Four estimates tested against bounds for Rydberg atoms with blockade on a graph of five sites and seven bonds

The bonds ⟨ij⟩ are 1–2, 1–3, 2–3, 2–4, 2–5, 3–4, 3–5. Each atom is 0 or 1 (excited, at energy δ), and bonded atoms are never both excited. Each allowed flip has amplitude −g. On which side of the lowest eigenvalue E₀ do the usual estimates from three moments of a state φ fall?
  (a) g = 2; δ = 1; φ is spread over all configurations
  (b) g = 1; δ = 4; φ is spread over all configurations
  (c) g = 1; δ = −3; φ is built from a configuration of lowest energy

Bounds are rounded outwards (lower ones down, upper ones up), while estimates and Ritz values are rounded to the nearest. Percentages come from the rounded numbers as printed.

(a) No off-diagonal element is positive, so by Perron–Frobenius some ground state is nonnegative and has every symmetry. Up to the site permutations (1 4 5), (1 4) and (2 3), the amplitudes (with their weights) are ψ₁ on 00000 (1), ψ₂ on 10000 (3), ψ₃ on 01000 (2), ψ₄ on 10010 (3), ψ₅ on 10011 (1). The weight w counts the configurations that share an amplitude. H is symmetric for the squared norm Σ wψ², and ⟨H⟩ = Σ wψ(Hψ)/Σ wψ². On the amplitudes, H acts as
  (Hψ)₁ = −6ψ₂ − 4ψ₃
  (Hψ)₂ = −2ψ₁ + ψ₂ − 4ψ₄
  (Hψ)₃ = −2ψ₁ + ψ₃
  (Hψ)₄ = −4ψ₂ + 2ψ₄ − 2ψ₅
  (Hψ)₅ = −6ψ₄ + 3ψ₅

φ = (1, 1, 1, 1, 1) has Hφ = (−10, −5, −1, −4, −3) and H²φ = (34, 31, 19, 18, 15). Its means of H, H² and H³ are −42/10, 234/10, −1104/10, so its energy is η = −21/5, with variance σ² = 144/25 and third central moment κ = 4533/125. In the span of φ and Hφ, the Ritz values are η + y ± √(y² + σ²) with y = κ/(2σ²), here −101/96 ± √(2283121/230400 + 144/25) ≈ −5.011, 2.906, and φ's squared overlap with the lower state is p = [1 + y/√(y² + σ²)]/2 ≈ 0.898.

For any positive ψ, the lowest level is a weighted average of the entry-by-entry ratios Hψ/ψ, as the overlap of ψ with that nonnegative ground state shows. So the least ratio is a lower bound (Barta), while ⟨H⟩ is an upper bound. ψ = (45, 28, 15, 20, 15) gives Hψ = (−228, −142, −75, −102, −75), with ratios of about −5.07, −5.07, −5, −5.1, −5. The least gives E₀ ≥ −51/10 = −5.1, and ⟨H⟩ = (−10260 − 11928 − 2250 − 6120 − 1125)/(2025 + 2352 + 450 + 1200 + 225) ≤ −5.0676.

Hence −5.1 ≤ E₀ ≤ −5.0676, a gap of 0.64% of the trial energy's depth below the best unsymmetrized configuration (at 0). Numerically (uncertified) E₀ ≈ −5.0678, so the lower bound has over 99% of the slack.

Set against that enclosure, the estimates from φ (with the Ritz values and p unrounded) are
  Weinstein, η − σ: −6.600, below E₀
  Temple, η − σ²/(β − η) with the upper Ritz value for β: −5.011, above E₀
  Davidson, which multiplies the lower Ritz value's gain on η by 2 − p: −5.094, undecided
  connected moments, η − σ⁴/κ: −5.115, below E₀
Temple's formula has returned the lower Ritz value, an upper bound: it needs a β that is at most the second level.

(b) Now
  (Hψ)₁ = −3ψ₂ − 2ψ₃
  (Hψ)₂ = −ψ₁ + 4ψ₂ − 2ψ₄
  (Hψ)₃ = −ψ₁ + 4ψ₃
  (Hψ)₄ = −2ψ₂ + 8ψ₄ − ψ₅
  (Hψ)₅ = −3ψ₄ + 12ψ₅

φ = (1, 1, 1, 1, 1) has Hφ = (−5, 1, 3, 5, 9) and H²φ = (−9, −1, 17, 29, 93). Its means of H, H² and H³ are 28/10, 202/10, 1416/10, so η = 14/5, with σ² = 309/25 and κ = 1978/125. The Ritz values are 1063/309 ± √(978121/2387025 + 309/25) ≈ −0.133, 7.014, and p ≈ 0.590.

ψ = (59, 13, 12, 3, 1) gives Hψ = (−63, −13, −11, −3, 3), with ratios of about −1.07, −1, −0.92, −1, 3. The least gives E₀ ≥ −63/59 ≥ −1.0678, and ⟨H⟩ = (−3717 − 507 − 264 − 27 + 3)/(3481 + 507 + 288 + 27 + 1) = −282/269 ≤ −1.0483.

Hence −1.0678 ≤ E₀ ≤ −1.0483, a gap of 1.9% of the trial energy's depth below the best unsymmetrized configuration (at 0). Numerically E₀ ≈ −1.0490, so the lower bound has 96% of the slack.

Set against that enclosure, the estimates from φ (with the Ritz values and p unrounded) are
  Weinstein: −0.716, above E₀
  Temple: −0.133, above E₀
  Davidson: −1.337, below E₀
  connected moments: −6.854, below E₀
Weinstein's interval η ± σ always holds some level, but here not the lowest.

(c) Now
  (Hψ)₁ = −3ψ₂ − 2ψ₃
  (Hψ)₂ = −ψ₁ − 3ψ₂ − 2ψ₄
  (Hψ)₃ = −ψ₁ − 3ψ₃
  (Hψ)₄ = −2ψ₂ − 6ψ₄ − ψ₅
  (Hψ)₅ = −3ψ₄ − 9ψ₅

φ = (0, 0, 0, 0, 1) has Hφ = (0, 0, 0, −1, −9) and H²φ = (0, 2, 0, 15, 84). Its means of H, H² and H³ are −9, 84, −801, so η = −9, with σ² = 3 and κ = 9. The Ritz values are −15/2 ± √(9/4 + 3) ≈ −9.791, −5.209, and p ≈ 0.827.

ψ = (2, 4, 1, 12, 39) gives Hψ = (−14, −38, −5, −119, −387), with ratios of about −7, −9.5, −5, −9.92, −9.92. The least gives E₀ ≥ −129/13 ≥ −9.9231, and ⟨H⟩ = (−28 − 456 − 10 − 4284 − 15093)/(4 + 48 + 2 + 432 + 1521) ≤ −9.9008.

Hence −9.9231 ≤ E₀ ≤ −9.9008, a gap of 2.5% of the trial energy's depth below the best unsymmetrized configuration (at −9). Numerically E₀ ≈ −9.9085, so the lower bound has 65% of the slack.

Set against that enclosure, the estimates from φ (with the Ritz values and p unrounded) are
  Weinstein: −10.732, below E₀
  Temple: −9.791, above E₀
  Davidson: −9.928, below E₀
  connected moments: −10.000, below E₀